Pairing the squares of a quadratic Hamiltonian

A particle in the plane has coordinates x, y and momenta p, q, with [x, p] = [y, q] = i. Find the lowest energy E₀ of H = (−4y + p + q)² + (3x + q)² + (3x + y + q)² + (3y − 2x)².

E₀ is rounded down, and the product state's energy is rounded up. Percentages come from the rounded numbers as printed.

Number the squared operators in order, with [Lⱼ, Lₖ] = icⱼₖ. Then Lⱼ² + Lₖ² ≥ |cⱼₖ|, the difference being (Lⱼ ± iLₖ)†(Lⱼ ± iLₖ). The pairings give
  c₁₂ = −3 − 4 = −7 and c₃₄ = −3: H ≥ 10
  c₁₃ = −3 − 4 − 1 = −8 and c₄₂ = 3: H ≥ 11
  c₁₄ = 2 − 3 = −1 and c₂₃ = −1: H ≥ 2

Rotating L₂, L₃ and L₄ keeps H, and turns the first pairing's bound into n·(e ± b) for any unit vector n, where e and b are the two columns above. A rotation of all four makes two pairs that commute with each other, so the best n is sharp. Here e + b = (−10, −5, −2) and e − b = (−4, −11, 0), with squared lengths 129 and 137. So E₀ = √137 > 11.704.

With symmetrized products, H = 22x² − 6xy + 12xq + 26y² − 8yp − 6yq + p² + 2pq + 3q². The best centred product state has √(22·1) + √(26·3 − 3²) = √22 + √69 < 12.998, which is 11% too high, while the best plain pairing, 11, is 6.0% too low.